Weighted clusters for the spin-1/2 ring-exchange model on the tungsten carbide net, K = 0.5

Spins 1/2 sit on the infinite tungsten carbide net (trigonal-prismatic sites). Its 3D cell has two sites (A1, A2), and A2(−1,0,0) is A2 shifted by (−1,0,0) cells. Each cell's six bonds are equivalent, with J = 1: A1–A2, A1–A2(−1,0,0), A1–A2(0,1,0), A1–A2(0,0,1), A1–A2(−1,0,1), A1–A2(0,1,1).
H = Σ J Sᵢ·Sⱼ + K Σ R counts each bond once, with K = 0.5 and ħ = 1. Each cell has a term R on the rings A1–A2(−1,0,1)–A1(0,0,1)–A2(0,0,1), A1–A2(−1,0,1)–A1(0,0,1)–A2(0,1,1), A1–A2–A1(1,0,0)–A2(0,0,1), A1–A2(0,0,1)–A1(0,0,1)–A2(0,1,1), A1–A2(0,1,0)–A1(0,1,0)–A2(0,1,1) and A1–A2(0,1,0)–A1(1,1,0)–A2(0,1,1). It is the cyclic permutation of the four spins plus its inverse. Bound the ground-state energy per site, e.

Bounds are rounded outwards (lower ones down, upper ones up), and a tiny safety margin can shift even round values. Unless stated otherwise, gaps and percentages come from the printed numbers.

Let c be the mean of ⟨S·S⟩ over the bonds and r that of ⟨R⟩ over the rings. Then e = 3c + 1.5 r. One bond has S·S = −3/4, 1/4 at total spin 0, 1, with levels −0.75, 0.25. R lies between −2 and 2. Term by term, e ≥ −3 × 0.75 − 3 × 1 = −5.2500.

Any state bounds e from above. These repeat a unit along the given cell vectors, perhaps with commuting or disjoint gates on top, so that interval arithmetic can evaluate them on the infinite lattice.
optimized unit | repeated by | e ≤
two unentangled spins | (1,0,0) (0,1,0) (0,0,1) | −0.75 + 10⁻⁶
one 16-site cluster | (2,0,0) (1,2,0) (0,0,2) | −0.8901
one 16-site cluster joined by four 4-site gates | (2,2,0) (1,−1,0) (0,1,2) | −1.0731

For Anderson's cluster bound, spread one cell's total couplings, 6 for c and 3 for r, over the matching terms in a cluster, to make an operator W. Averaged over its symmetry copies, ⟨W⟩ = 2e in the ground state, so e ≥ λ/2 for its lowest eigenvalue λ. The weights can be tuned, and other terms added with weights that cancel over equivalent places, since neither changes that average. These are six of 43 clusters tried with tuned weights, each the best trade-off of bound and simplicity in its size range, except V, picked as a weaker contrast:
I, a square with one of its 15 neighbours: A1, A2, A1(1,0,0), A2(0,0,1), A1(0,−1,0)
II, a bond with six of its ten neighbours: A1, A2, A1(0,0,−1), A2(0,0,1), A1(1,0,0), A1(0,−1,0), A2(−1,0,0), A2(0,1,0)
III, a bond with eight of its ten neighbours and one further site: A1, A2, A1(0,0,−1), A2(−1,0,0), A2(0,1,0), A2(0,0,1), A1(1,0,0), A1(0,−1,0), A1(0,0,1), A2(−1,0,1), A2(0,1,1)
IV, A1 with its six neighbours and six further sites: A1, A2, A2(−1,0,0), A2(0,1,0), A2(0,0,1), A2(−1,0,1), A2(0,1,1), A1(0,0,−1), A1(0,0,1), A1(1,1,0), A1(−1,−1,0), A1(−1,0,0), A1(0,1,0)
V, A1 with its six neighbours and six further sites: A1, A2, A2(−1,0,0), A2(0,1,0), A2(0,0,1), A2(−1,0,1), A2(0,1,1), A1(1,0,0), A1(−1,0,0), A1(0,1,0), A1(0,−1,0), A1(1,1,0), A1(−1,−1,0)
VI, A1 with its six neighbours and eight further sites: A1, A2, A2(−1,0,0), A2(0,1,0), A2(0,0,1), A2(−1,0,1), A2(0,1,1), A1(0,0,1), A1(0,0,−1), A1(1,0,0), A1(−1,0,0), A1(0,1,0), A1(0,−1,0), A1(1,1,0), A1(−1,−1,0)

The table has certified lower bounds on e, with the number of free weights in brackets. The gap is from a row's best bound to the best trial state's energy, relative to 1.4481, that state's depth below the infinite-temperature energy 0.375.
cluster | sites | bonds | equal weights | tuned weights | added pair terms | added four-site terms | gap | seconds
I | 5 | 6 | −2.5001 | none free | none free | none free | 99% | <0.1
II | 8 | 11 | −2.1310 | −2.1038 (4) | −2.0113 (5) | −1.9652 (11) | 62% | 0.4
III | 11 | 16 | −1.9397 | −1.7868 (7) | −1.7125 (15) | −1.6133 (127) | 37% | 10
IV | 13 | 20 | −1.8523 | −1.6916 (9) | −1.6245 (22) | not run | 38% | 2
V | 13 | 18 | −2.2879 | −1.9426 (2) | −1.8484 (5) | −1.7770 (22) | 49% | 4
VI | 15 | 24 | −1.8371 | −1.5979 (4) | −1.5685 (9) | not run | 34% | 14
On VI, tuned weights close 31% of the gap from −1.8371 and added pair terms 3.8%. The 11 sites of III beat the 13 of V by 0.1637.

Number the sites of VI from 1 to 15. Each row's terms share its weight evenly.
for | terms | equal weight | mean in a ground state of that W | tuned weight
c | 1–2, 1–3, 1–4, 1–5, 1–6, 1–7 | 1.5 | −0.018 | 3.558
c | 2–9, 3–9, 4–9, 5–8, 6–8, 7–8 | 1.5 | −0.215 | 0.545
c | 2–10, 2–13, 3–11, 3–15, 4–12, 4–14, 5–10, 5–13, 6–11, 6–15, 7–12, 7–14 | 3 | −0.227 | 1.897
r | 1–5–8–7, 1–6–8–5, 1–6–8–7, 9–2–1–4, 9–3–1–2, 9–3–1–4 | 1.2 | −0.584 | 1.657
r | 1–2–10–5, 1–4–12–7, 1–4–14–7, 11–3–1–6, 13–2–1–5, 15–3–1–6 | 1.2 | −0.848 | 1.188
r | 12–4–14–7, 13–2–10–5, 15–3–11–6 | 0.6 | −1.543 | 0.155
Equal weights let r be −1.543 on 12–4–14–7 but −0.584 on the equivalent 1–5–8–7. Tuning gives these two terms the weights 0.052 and 0.28, and both means become −0.767 in a mixture of the tuned W's lowest states. For total Sᶻ = 1/2, 3/2, 5/2, 7/2, 9/2, W's lowest levels are −3.1960, −3.1957, −3.1957, −3.0734, −2.5069, and no other sector goes below the least of them. With these rounded weights, interval Cholesky factorization proves W ≥ −3.1960, so e ≥ −1.5980. The table's −1.5979 comes from a separate certificate, with the weights tuned to seven decimals.

That optimum still tells apart operators that the lattice makes equivalent. Added terms equalize the sets (a), (b) and (c) in turn.
set | added terms | mean just before its turn | weight
(a) | S·S on 1–10, 1–11, 1–12, 1–13, 1–14, 1–15 | 0.071 | −0.682
(a) | S·S on 2–3, 2–4, 3–4, 5–6, 5–7, 6–7 | 0.137 | 0.589
(a) | S·S on 10–13, 11–15, 12–14 | 0.250 | 0.093
(a) | S·S on 10–14, 11–12, 13–15 | 0.171 | 0
(b) | S·S on 1–8, 1–9 | −0.035 | −0.238
(b) | S·S on 2–5, 3–6, 4–7 | −0.006 | 0.238
(c) | S·S on 2–6, 2–7, 3–5, 3–7, 4–5, 4–6 | −0.122 | 0.279
(c) | S·S on 8–10, 8–11, 8–12, 8–13, 8–14, 8–15, 9–10, 9–11, 9–12, 9–13, 9–14, 9–15 | −0.139 | −0.279
The six earlier weights are now 3.106, 0.898, 1.996, 1.707, 1.097, 0.196. With this rounding, W ≥ −3.1371, so e ≥ −1.5686, a gain of 0.0294. With unrounded weights, the three steps bring 91%, 5% and 4% of the gain. The table's −1.5685 comes from a separate certificate, with the weights tuned to seven decimals.

The best lower bound is the table's entry for VI with added pair terms, whose certificate isn't printed. So −1.5685 ≤ e ≤ −1.0731, which is 0.3231 to 0.8185 below the unentangled state's −0.75. Diagonalizing 20 sites with periods (2,0,−1) (1,2,0) (1,0,2) gives an uncertified −1.3227.
uncertified mean | optimum of cluster VI | best trial state | difference × coefficient in e
c | −0.1352 | −0.1230 | 0.0366
r | −0.7753 | −0.4695 | 0.4587
The last column adds up to 0.4953, which differs from cluster VI's gap of 0.4954 owing to rounding.

Retuning cluster IV, without added terms, at other values of K gives these bounds, beside its uncertified means:
K | e ≥ | c | r
−0.1 | −1.0576 | −0.33 | 0.25
0.1 | −0.9687 | −0.33 | 0.05
0.3 | −1.2051 | −0.17 | −0.77
0.7 | −2.1970 | −0.14 | −0.85
0.9 | −2.7089 | −0.13 | −0.86
1.3 | −3.7395 | −0.13 | −0.86
Used as a trial state at another K, the original ground state has energy e + (3r)(K − 0.5), which can't be below that row's bound. Since e ≤ −1.0731, K = 1.3 gives r ≥ (−3.7395 + 1.0731)/2.4 ≥ −1.111 and K = 0.1 gives r ≤ (−0.9687 + 1.0731)/(−1.2) ≤ −0.087.